Weighted Anderson clusters for a spin-(½, ½, ½, 1, 2) Heisenberg strip with five sites, two squares and one pendant spin per cell

Each cell n ∈ ℤ has spins aₙ, bₙ, cₙ, dₙ and fₙ of lengths ½, ½, ½, 1 and 2 (ħ = 1), and

H = Σₙ [aₙ·bₙ + aₙ·cₙ + cₙ·aₙ₊₁ + 0.5 (bₙ·dₙ + dₙ·bₙ₊₁) + cₙ·dₙ + dₙ·fₙ].

Bound the ground-state energy per cell, e, by sharing each coupling among its copies in a finite cluster, equally and then optimally.

Gaps and percentage ranges come from the printed, rounded bounds, and the ranges are rounded outwards (lower ends down, upper ends up).

If the translates of K add up to H, then e is at least K's lowest level. All bounds are verified and rounded outwards. On the consecutive sites c₁, d₁, f₁, a₂, b₂, c₂, d₂ (written c₁…d₂), equal shares give

K = a₂·b₂ + a₂·c₂ + c₁·a₂ + (1/2) (b₂·d₂ + d₁·b₂ + c₁·d₁ + c₂·d₂) + d₁·f₁.

The lowest sectors of K begin at −4.666 for total spin 0 (11 multiplets), −5.356 for 1 (29), −5.068 for 2 (36) and −4.264 for 3 (30). So e ≥ −5.356.

The lowest multiplet has ⟨c₁·d₁⟩ = −0.44 and ⟨c₂·d₂⟩ = −0.85. To first order, moving part of a positive coupling to a copy with a higher mean raises the level. Optimizing and rounding gives

K = a₂·b₂ + a₂·c₂ + c₁·a₂ + 0.5 b₂·d₂ + 0.5 d₁·b₂ + c₁·d₁ + d₁·f₁.

The lowest sectors of K begin at −4.792 for total spin 0, −5.255 for 1, −5.120 for 2 and −4.703 for 3. So e ≥ −5.255.

Matrix-product states of bond dimension χ give e ≤ −4.685 (χ = 2), −4.905 (χ = 4), −4.959 (χ = 8) and −4.961 (χ = 16 to 48). For 8 of the 12 clusters tried, picked by their results, the table has the lower bound with equal shares, that level's total spin, and the bound with optimized shares. A gap is the distance to −4.961 as a fraction of |e| ≈ 4.961.

cluster | spins | states | equal shares | total spin | gap | optimized | gap | time
b₁…c₂ | 7 | 480 | −5.090 | 5/2 | 2.6% | −5.090 | 2.6% | 0.02 s
a₁…c₂ | 8 | 960 | −5.061 | 2 | 2.0% | −5.039 | 1.6% | 0.07 s
b₁…d₂ | 8 | 1440 | −5.249 | 3/2 | 5.8% | −5.087 | 2.5% | 0.1 s
f₁…b₃ | 8 | 2400 | −5.107 | degenerate | 2.9% | −5.107 | 2.9% | 0.03 s
c₁…f₂ | 8 | 3600 | −5.097 | 3 | 2.7% | −5.097 | 2.7% | 0.04 s
d₁…a₃ | 8 | 3600 | −5.241 | 2 | 5.6% | −5.210 | 5.0% | 0.07 s
f₁…c₃ | 9 | 4800 | −5.061 | degenerate | 2.0% | −5.039 | 1.6% | 0.2 s
a₁…f₂ | 10 | 14400 | −5.116 | 3 | 3.1% | −5.029 | 1.4% | 1 s

So −5.029 ≤ e ≤ −4.961. The lower bound comes from the row a₁…f₂, whose shares are listed below. The cluster d₁…a₃, which cuts c₁·a₂, b₁·d₁, c₁·d₁ on the left and a₃·b₃, a₃·c₃, d₂·b₃ on the right, leaves an optimized gap of 0.249, which is 3.2 times the 0.078 of a₁…c₂, which cuts c₀·a₁, d₀·b₁ on the left and c₂·a₃, b₂·d₂, c₂·d₂ on the right.

On a₁…f₂, the rounded shares below, listed from left to right, prove e ≥ −5.029. At the optimum, some state of the lowest level gives all copies of a term one mean. The means are uncertified.

term | copies' means at equal shares | new shares | common mean at the optimum | trial state
aₙ·bₙ | −0.61, −0.33 | 0.19, 0.81 | −0.435 | −0.452
aₙ·cₙ | −0.27, −0.30 | 0.44, 0.56 | −0.361 | −0.343
cₙ·aₙ₊₁ | −0.51 | 1 | −0.394 | −0.343
bₙ·dₙ | −0.39, −0.42 | 0.35, 0.15 | −0.472 | −0.451
dₙ·bₙ₊₁ | −0.62 | 0.5 | −0.490 | −0.451
cₙ·dₙ | −0.50, −0.64 | 0.89, 0.11 | −0.579 | −0.584
dₙ·fₙ | −2.72, −2.80 | 0.88, 0.12 | −2.778 | −2.788

The classical energy is −3.75, so fluctuations deepen it by 32.2 to 34.2%. Linear spin-wave theory gives −4.8895, above [−5.029, −4.961].

With coupling J on aₙ·bₙ, aₙ·cₙ, cₙ·aₙ₊₁, cₙ·dₙ and dₙ·fₙ, the cluster c₁…d₂ has these rounded best shares. The upper bounds use χ ≤ 16.

J | equal-share bound | shares of cₙ·dₙ | e ≥ | e ≤
0.25 | −1.841 | 0.2, 0.05 | −1.828 | −1.666
0.5 | −2.994 | 0.5, 0 | −2.958 | −2.733
1.5 | −7.744 | 1.5, 0 | −7.574 | −7.228
2 | −10.142 | 2, 0 | −9.902 | −9.508